Moment hierarchy for the spin-2 Heisenberg model on the CdSO₄ net, J = (1, 1)

Spins 2 sit on the infinite CdSO₄ net (layers of parallel chains, stacked crosswise). Its 3D cell has two sites (A1, A2), and A1(1,0,0) is A1 shifted by (1,0,0) cells. Each cell's four bonds form two symmetry classes:
class 1, J₁ = 1: A1–A1(1,0,0), A2–A2(0,1,0) (making chains)
class 2, J₂ = 1: A1–A2, A1–A2(0,0,1) (making chains)
H = Σ J Sᵢ·Sⱼ counts each bond once, with ħ = 1. Bound the ground-state energy per site, e.

Bounds and proved ranges are rounded outwards (lower ends down, upper ends up), and a tiny safety margin can shift even round values. Gaps and percentages come from the printed numbers.

Let c₁, c₂ be the means of ⟨S·S⟩ over each class. Then e = c₁ + c₂. Squares give a first bound. Their four-spin terms cancel by S×S = iS, and an unbonded pair is given its extreme S·S.
Let S be A1's spin, and L₁ the sum over A1(1,0,0), A1(−1,0,0) and L₂ the sum over A2, A2(0,0,1). For U = −9S − 2L₁ − 2L₂ + iS×(L₁ + L₂) and V = 18 + S·(L₁ + L₂),
  0 ≤ U†·U + V² = 810 + 85S·L₁ + 85S·L₂ + 10L₁² + 20L₁·L₂ + 10L₂².
On average S·L₁ = 2c₁, S·L₂ = 2c₂, L₁² ≤ 20, L₁·L₂ ≤ 16 and L₂² ≤ 20, so 170c₁ + 170c₂ ≥ −1530.
Multiplying by 0.005882 gives e ≥ −8.99946 + R, with the remainder R = 0.00006 c₁ + 0.00006 c₂. Since c₁ ≥ −6 and c₂ ≥ −6, R ≥ −0.00072. So e ≥ −9.0002.

Any state bounds e from above. These repeat a unit along the given cell vectors, perhaps with commuting or disjoint gates on top, so that interval arithmetic can evaluate them on the infinite lattice.
optimized unit | repeated by | e ≤
four unentangled spins | (1,1,0) (1,−1,0) (0,0,1) | −8 + 10⁻⁶
four spins with 8 commuting gates exp(−iθSᶻSᶻ), one a bond, in local axes | (1,1,0) (1,−1,0) (0,0,1) | −8.5152
one 6-site and one 2-site cluster | (1,1,0) (1,−1,1) (1,−1,−1) | −8.2402
one 6-site and one 2-site cluster joined by four 2-site gates | (1,1,0) (1,−1,1) (1,−1,−1) | −8.3868

The matrix ⟨P†Q⟩ over any list of operators is positive semidefinite in every state. A ground state averaged over symmetries keeps its energy, so entries can be equated under translations and 16 point operations, and many vanish or coincide by spin symmetries and time reversal. Optimizing over the remaining entries, or moments, is a semidefinite program, whose dual certificate is verified in interval arithmetic. The list is centred on A1, with 1 included, and reach is the sum of an operator's sites' distances from the centre, in bonds. For example, with A1, A1(1,0,0), A2 as sites 0 to 2, the matrix's real part, summed over components, includes
P \ Q | S₀ | S₁ | S₂ | iS₀×S₁ | iS₀×S₂
S₀ | 6 | c₁ | c₂ | −c₁ | −c₂
S₁ | c₁ | 6 | ⟨S₁·S₂⟩ | c₁ | 0
S₂ | c₂ | ⟨S₁·S₂⟩ | 6 | 0 | c₂
iS₀×S₁ | −c₁ | c₁ | 0 | 36 − c₁ − ⟨(S₀·S₁)²⟩ | 6⟨S₁·S₂⟩ − Re⟨(S₀·S₁)(S₀·S₂)⟩
iS₀×S₂ | −c₂ | 0 | c₂ | 6⟨S₁·S₂⟩ − Re⟨(S₀·S₁)(S₀·S₂)⟩ | 36 − c₂ − ⟨(S₀·S₂)²⟩

rung | operators added (how many) | moments | e ≥ | relative gap to −8.5152 | uncertified c₁, c₂ | seconds
1 | Sᵢ to reach 1 (5) | 5 | −12.0001 | 41% | −6.00, −6.00 | <0.1
2 | Sᵢ to reach 4 (105) | 119 | −12.0001 | 41% | −6.00, −6.00 | <0.1
3 | Sᵢ·Sⱼ on bonds to reach 5 (52) | 213 | −12.0001 | 41% | −6.00, −6.00 | 0.1
4 | Sᵢ×Sⱼ on bonds to reach 5 (52) | 391 | −8.7124 | 2.3% | −4.35, −4.36 | 0.4
5 | rank-2 SᵢSⱼ on bonds to reach 5 (52) | 391 | −8.7124 | 2.3% | −4.35, −4.36 | 0.4
6 | products of spins two steps apart to reach 2 (54) | 745 | −8.6634 | 1.7% | −4.33, −4.33 | 0.8
7 | three-spin products to reach 3 (72) | 1315 | −8.6379 | 1.4% | −4.32, −4.32 | 2
8 | Sᵢ to reach 5 (199); Sᵢ·Sⱼ on bonds to reach 7 (136); Sᵢ×Sⱼ on bonds to reach 7 (136); rank-2 SᵢSⱼ on bonds to reach 7 (136); products of spins two steps apart to reach 4 (216); three-spin products to reach 5 (120) | 4398 | −8.6218 | 1.3% | −4.31, −4.31 | 57
Rank 2 is the symmetric traceless part of the tensor product, and pairs two steps apart get all three products. Three-spin products live on connected triples, as Sᵢ(Sⱼ·Sₖ) and Sᵢ·(Sⱼ×Sₖ). The levels of a two-arm star require 2c₂ ≥ −10, but rungs 1, 2 and 3 have −12.00, −12.00 and −12.00. Rung 4 has −8.72. Here and below, a list inherits the bound of any list that it contains, where that is higher than its own solve gave.

Starting from rung 7's −8.6379, each group of operators is either dropped or extended by one shell, and the extensions' gains were used to choose rung 8:
operators | e ≥ if dropped | next reach (how many) | moments | e ≥ if extended
Sᵢ | −8.7217 | 5 (199) | 1768 | −8.6292
Sᵢ·Sⱼ on bonds | −8.6477 | 7 (136) | 1573 | −8.6378
Sᵢ×Sⱼ on bonds | −8.7114 | 7 (136) | 1822 | −8.6280
rank-2 SᵢSⱼ on bonds | −8.6380 | 7 (136) | 2080 | −8.6379
products of spins two steps apart | −8.6511 | 4 (216) | 2325 | −8.6362
three-spin products | −8.6634 | 5 (120) | 1933 | −8.6361
Dropping Sᵢ costs most, 0.0838 or 68% of that rung's gap. Of the extensions that were run, that of Sᵢ×Sⱼ on bonds gains most, 0.0099 or 8.1% of that rung's gap.

Rung 8 raises the −9.0002 worked out above to −8.6218, with a separate certificate that isn't printed. So −8.6218 ≤ e ≤ −8.5152, which is 0.5152 to 0.6218 below the unentangled state's −8. Quantum Monte Carlo on 1200 sites at temperature 1/20 gives an uncertified −8.5918 ± 0.0017, 28% of the way from the lower bound to the upper. Minimizing and maximizing a mean under rung 7 and e ≤ −8.5152 bounds it too.
symmetry-averaged mean | rung 8, uncertified | best trial state | proved range
c₁ | −4.309 | −4.258 | −4.557 to −3.955
c₂ | −4.313 | −4.258 | −4.560 to −3.958
S·S on A1–A2(1,0,0) (2 steps) | 3.735 | not run | 3.368 to 3.940
S·S on A1–A1(0,0,1) (2 steps) | 3.741 | not run | 3.168 to 3.969
S·S on A1–A1(0,1,0) (3 steps) | −3.698 | not run | −4.183 to −2.988
S·S on A1–A2(1,1,0) (3 steps) | −3.666 | not run | −4.017 to −3.047
S·S on A1–A1(1,1,0) (4 steps) | 3.652 | not run | not run

At other values of J₂, rung 7 and a state with commuting gates, its repeating unit and angles chosen afresh for each row, give these bounds, beside the rung's uncertified means:
J₂ | e ≥ | e ≤ | relative gap | c₁ | c₂ | S·S on A1–A2(1,0,0)
0.25 | −5.5707 | −5.4477 | 2.3% | −4.66 | −3.66 | 3.44
0.5 | −6.5385 | −6.4335 | 1.6% | −4.52 | −4.03 | 3.67
0.75 | −7.5705 | −7.4609 | 1.5% | −4.41 | −4.21 | 3.73
1.25 | −9.7282 | −9.5875 | 1.5% | −4.23 | −4.40 | 3.74
1.5 | −10.8346 | −10.6724 | 1.5% | −4.16 | −4.45 | 3.72
2 | −13.0804 | −12.8670 | 1.7% | −4.03 | −4.53 | 3.67